Density-matrix bounds for HSeSeH as it twists about Se1–Se2, (6e, 6o)

The model geometry is C2, with these bond lengths in Å: Se1–Se2 2.33; Se1–H1, Se2–H2 1.48. Angle: H1–Se1–Se2 97°. Dihedral: H1–Se1–Se2–H2 −90°. From there the two halves turn rigidly about Se1–Se2, until the dihedral H1–Se1–Se2–H2 is θ = 0°, 30°, 60°, 90°, 120°, 150° and 180°. At each point H is the Coulomb Hamiltonian of 6 electrons in the 6 natural orbitals of a ¹A CASSCF/cc-pVDZ solution, with 32 inner orbitals (16 a, 16 b) kept full. This finite model is defined by its integrals in double precision, and its lower bounds say nothing about the continuum.

Orbitals at 90° (C2 labels; main atomic weights):
1 (b): σ(Se–H); Se 4p 55%, H 1s 44%
2 (a): σ(Se–H); Se 4p 57%, H 1s 41%
3 (a): σ(Se1–Se2); Se 4p 95%
4 (b): σ*(Se1–Se2); Se 4p 89%, Se 4s 8%
5 (a): σ*(Se–H); H 1s 49%, Se 4p 41%
6 (b): σ*(Se–H); H 1s 51%, Se 4p 41%

E(θ) is H's lowest singlet eigenvalue, in millihartree (mEh) from −4800.794 hartree. The correlation energy will mean its depth below the restricted Hartree–Fock solution of H that is reached from Φ, the closed-shell determinant of these orbitals with most weight in that state. How do the lower bounds hold up along this path, and do MP2 or coupled cluster fall below them?

Energy bounds are rounded outwards (lower ones down, upper ones up), and MP2, CCSD and CCSD(T) energies towards E. The bounds' gaps, and the percentages that follow, come from the printed numbers.

⟨H⟩ is linear in the one- and two-electron density matrices (the moments), so its minimum under conditions that every state obeys is a lower bound, here certified in interval arithmetic. The minimizing moments are called the optimum. With annihilators a, occupations n = a†a and their total N, ⟨B†B⟩ ≥ 0 for any linear combination B of monomials aa (D), a†a† (Q) or a†a (G). For aaa (T1) or a†aa (T2), the three-electron terms cancel in ⟨B†B + BB†⟩ ≥ 0. The moments are spin-invariant, and obey the sum rules ⟨X(N − 6)⟩ = ⟨XS_z⟩ = 0 for X = 1 or a†a.

Full CI gives the trial state Ψ (¹A), which is numerically exact, so the gaps below are the lower bounds' own slack.
θ | natural occupations | weight of Φ | correlation energy | E ≤
0° | 1.97 1.97 1.96 0.04 0.03 0.03 | 0.95 | 49.9 | −37.680
30° | 1.97 1.97 1.96 0.04 0.03 0.03 | 0.95 | 49.7 | −40.855
60° | 1.97 1.97 1.96 0.04 0.03 0.03 | 0.95 | 49.5 | −46.569
90° | 1.97 1.97 1.96 0.04 0.03 0.03 | 0.95 | 49.4 | −49.119
120° | 1.97 1.97 1.96 0.04 0.03 0.03 | 0.95 | 49.5 | −46.654
150° | 1.97 1.97 1.96 0.04 0.03 0.03 | 0.95 | 49.7 | −41.780
180° | 1.97 1.97 1.96 0.04 0.03 0.03 | 0.95 | 49.8 | −39.322

Lower bounds, with each gap as a share of the correlation energy:
θ | DQ | DQG | DQG+T1 | DQG+T1+T2
0° | −109.1 (143%) | −40.34 (5.3%) | −37.989 (0.62%) | −37.702 (0.044%)
30° | −108.2 (136%) | −43.32 (5.0%) | −41.101 (0.49%) | −40.873 (0.036%)
60° | −105.5 (119%) | −48.66 (4.2%) | −46.708 (0.28%) | −46.582 (0.026%)
90° | −100.2 (103%) | −50.989 (3.8%) | −49.210 (0.18%) | −49.128 (0.018%)
120° | −95.1 (98%) | −48.75 (4.2%) | −46.802 (0.30%) | −46.667 (0.026%)
150° | −95.6 (108%) | −44.44 (5.4%) | −42.036 (0.52%) | −41.798 (0.036%)
180° | −96.2 (114%) | −42.30 (6.0%) | −39.634 (0.63%) | −39.344 (0.044%)
mean seconds | 0.04 | 0.07 | 0.1 | 0.6

Next is the DQG optimum, uncertified. An eigenvalue is the least value of a condition's mean square over B with coefficients of norm 1 (– if above −10⁻⁵).
θ | DQG gap | largest difference from Ψ's occupations | T1 eigenvalue | T2 eigenvalue | gap closed by T1
0° | 2.66 | 0.0040 | −0.0037 | −0.0061 | 88%
30° | 2.465 | 0.0036 | −0.0035 | −0.0058 | 90%
60° | 2.091 | 0.0026 | −0.0033 | −0.0052 | 93%
90° | 1.870 | 0.0021 | −0.0032 | −0.0048 | 95%
120° | 2.096 | 0.0027 | −0.0034 | −0.0053 | 93%
150° | 2.66 | 0.0039 | −0.0040 | −0.0062 | 90%
180° | 2.978 | 0.0045 | −0.0045 | −0.0067 | 90%

At 0°, Ψ has the leading weights |222000⟩ 0.952, |220200⟩ 0.016, |112011⟩ 0.012 (digits are occupations of that point's natural orbitals, in order). The DQG optimum violates T1, for example on orbitals 3 [σ(Se1–Se2)], 4 [σ*(Se1–Se2)] and 6 [σ*(Se–H)]. Take B₁ = a₄↓a₄↑a₃↑ and B₂ = a₆↓a₄↑a₃↑ (braces are anticommutators).
rounded mean of | Ψ | DQG
{B₁†, B₁} = n₃↑n₄↑n₄↓ + (1−n₃↑)(1−n₄↑)(1−n₄↓) = 1 − n₃↑ − n₄↑ − n₄↓ + n₃↑n₄↑ + n₃↑n₄↓ + n₄↑n₄↓ | 0.0027 | 0.0020
{B₂†, B₂} = n₃↑n₄↑n₆↓ + (1−n₃↑)(1−n₄↑)(1−n₆↓) | 0.0013 | 0.0001
{B₁†, B₂} = [n₃↑n₄↑ − (1−n₃↑)(1−n₄↑)]a†₄↓a₆↓ = −(1 − n₃↑ − n₄↑)a†₄↓a₆↓ | 0.0007 | 0.0019
In the last column the cross term's size exceeds the Cauchy–Schwarz limit √(0.0020×0.0001) = 0.0004. For B = B₁ − B₂, ⟨B†B + BB†⟩ = 0.0020 + 0.0001 − 2×0.0019 = −0.0017, against 0.0026 in Ψ. Alone, this 2×2 block, the better of two tried, gives E ≥ −40.30, closing 1.5% of the gap.

At 90°, Ψ has the leading weights |222000⟩ 0.952, |220200⟩ 0.018, |112011⟩ 0.013. The DQG optimum violates T2, for example on orbitals 1 [σ(Se–H)], 3 [σ(Se1–Se2)], 4 [σ*(Se1–Se2)] and 5 [σ*(Se–H)]. Take B₁ = a†₅↓a₄↑a₁↑ and B₂ = a†₄↓a₄↑a₃↑.
rounded mean of | Ψ | DQG
{B₁†, B₁} = n₁↑n₄↑(1−n₅↓) + (1−n₁↑)(1−n₄↑)n₅↓ = n₅↓ + n₁↑n₄↑ − n₁↑n₅↓ − n₄↑n₅↓ | 0.0259 | 0.0266
{B₂†, B₂} = n₃↑n₄↑(1−n₄↓) + (1−n₃↑)(1−n₄↑)n₄↓ | 0.0004 | 0.0000
{B₁†, B₂} = −[n₄↑ + (1−n₄↑)]a†₁↑a†₄↓a₅↓a₃↑ = −a†₁↑a†₄↓a₅↓a₃↑ | −0.0026 | −0.0054
In the last column B₂ has a mean square of about zero, which by Cauchy–Schwarz leaves no room for such a cross term. For B = B₁ + 4B₂, ⟨B†B + BB†⟩ = 0.0266 + 16×0.0000 − 8×0.0054 = −0.0166, against 0.0115 in Ψ. Alone, this 2×2 block gives E ≥ −50.816, closing 9.3% of the gap.

That optimum also violates T1, for example on orbitals 1 [σ(Se–H)], 3 [σ(Se1–Se2)], 4 [σ*(Se1–Se2)] and 5 [σ*(Se–H)]. Take B₁ = a₄↓a₄↑a₁↑ and B₂ = a₅↓a₄↑a₃↑.
rounded mean of | Ψ | DQG
{B₁†, B₁} = n₁↑n₄↑n₄↓ + (1−n₁↑)(1−n₄↑)(1−n₄↓) = 1 − n₁↑ − n₄↑ − n₄↓ + n₁↑n₄↑ + n₁↑n₄↓ + n₄↑n₄↓ | 0.0325 | 0.0322
{B₂†, B₂} = n₃↑n₄↑n₅↓ + (1−n₃↑)(1−n₄↑)(1−n₅↓) | 0.0006 | −0.0001
{B₁†, B₂} = [n₄↑ + (1−n₄↑)]a†₁↑a†₄↓a₅↓a₃↑ = a†₁↑a†₄↓a₅↓a₃↑ | 0.0026 | 0.0054
The last column's −0.0001 for B₂ is already impossible, and the cross term makes it worse. For B = B₁ − 4B₂, ⟨B†B + BB†⟩ = 0.0322 − 16×0.0001 − 8×0.0054 = −0.0126, against 0.0213 in Ψ. Alone, this 2×2 block gives E ≥ −50.948, closing 2.2% of the gap.

At 180°, where the DQG gap is largest in mEh, Ψ has the leading weights |222000⟩ 0.951, |220200⟩ 0.018, |112011⟩ 0.013. The DQG optimum violates T1, for example on orbitals 3 [σ(Se1–Se2)], 4 [σ*(Se1–Se2)] and 5 [σ*(Se–H)]. Take B₁ = a₅↓a₅↑a₃↑ and B₂ = a₄↓a₄↑a₃↑.
rounded mean of | Ψ | DQG
{B₁†, B₁} = n₃↑n₅↑n₅↓ + (1−n₃↑)(1−n₅↑)(1−n₅↓) = 1 − n₃↑ − n₅↑ − n₅↓ + n₃↑n₅↑ + n₃↑n₅↓ + n₅↑n₅↓ | 0.0278 | 0.0289
{B₂†, B₂} = n₃↑n₄↑n₄↓ + (1−n₃↑)(1−n₄↑)(1−n₄↓) | 0.0006 | 0.0004
{B₁†, B₂} = [n₃↑ + (1−n₃↑)]a†₅↑a†₅↓a₄↓a₄↑ = a†₅↑a†₅↓a₄↓a₄↑ | 0.0016 | 0.0067
In the last column the cross term's size exceeds the Cauchy–Schwarz limit √(0.0289×0.0004) = 0.0034. For B = B₁ − 3B₂, ⟨B†B + BB†⟩ = 0.0289 + 9×0.0004 − 6×0.0067 = −0.0077, against 0.0236 in Ψ. Alone, this 2×2 block gives E ≥ −42.26, closing 1.3% of the gap.

That optimum also violates T2, for example on orbitals 1 [mixed], 3 [σ(Se1–Se2)], 4 [σ*(Se1–Se2)] and 6 [σ*(Se–H)]. Take B₁ = a†₄↓a₄↑a₁↓ and B₂ = a†₆↑a₄↑a₃↑.
rounded mean of | Ψ | DQG
{B₁†, B₁} = n₁↓n₄↑(1−n₄↓) + (1−n₁↓)(1−n₄↑)n₄↓ = n₄↓ + n₁↓n₄↑ − n₁↓n₄↓ − n₄↑n₄↓ | 0.0006 | 0.0005
{B₂†, B₂} = n₃↑n₄↑(1−n₆↑) + (1−n₃↑)(1−n₄↑)n₆↑ | 0.0007 | 0.0003
{B₁†, B₂} = −[n₄↑ + (1−n₄↑)]a†₁↓a†₆↑a₄↓a₃↑ = −a†₁↓a†₆↑a₄↓a₃↑ | −0.0001 | −0.0017
In the last column the cross term's size exceeds the Cauchy–Schwarz limit √(0.0005×0.0003) = 0.0004. For B = B₁ + B₂, ⟨B†B + BB†⟩ = 0.0005 + 0.0003 − 2×0.0017 = −0.0026, against 0.0011 in Ψ. Alone, this 2×2 block gives E ≥ −42.27, closing 1.0% of the gap.

MP2, CCSD (iterated from the CISD amplitudes) and CCSD(T) are floating-point values for the same H, on the restricted Hartree–Fock solution that Φ relaxes to.
θ | HOMO–LUMO gap (hartree) | MP2 | CCSD | CCSD(T)
0° | 0.63 | −19.3 | −37.600 | −37.649
30° | 0.62 | −22.5 | −40.785 | −40.827
60° | 0.62 | −28.2 | −46.518 | −46.547
90° | 0.61 | −30.8 | −49.080 | −49.101
120° | 0.60 | −28.3 | −46.611 | −46.635
150° | 0.60 | −23.4 | −41.716 | −41.753
180° | 0.60 | −20.9 | −39.245 | −39.292
All the values shown lie above the upper bounds, and so above E.

One point's lower bound and another's upper bound enclose E(0°) − E(90°), which the trial energies put at 11.439.
conditions | at least | at most | width over that
DQG | −40.34 − (−49.119) = 8.779 | −37.680 − (−50.989) = 13.309 | 40%
DQG+T1 | −37.989 − (−49.119) = 11.13 | −37.680 − (−49.210) = 11.53 | 3.5%
DQG+T1+T2 | −37.702 − (−49.119) = 11.417 | −37.680 − (−49.128) = 11.448 | 0.27%
DQG proves that 90° is the lowest of these points in this orbital space, whereas DQ cannot rule out 0°, 30°, 60°, 120°, 150° or 180°.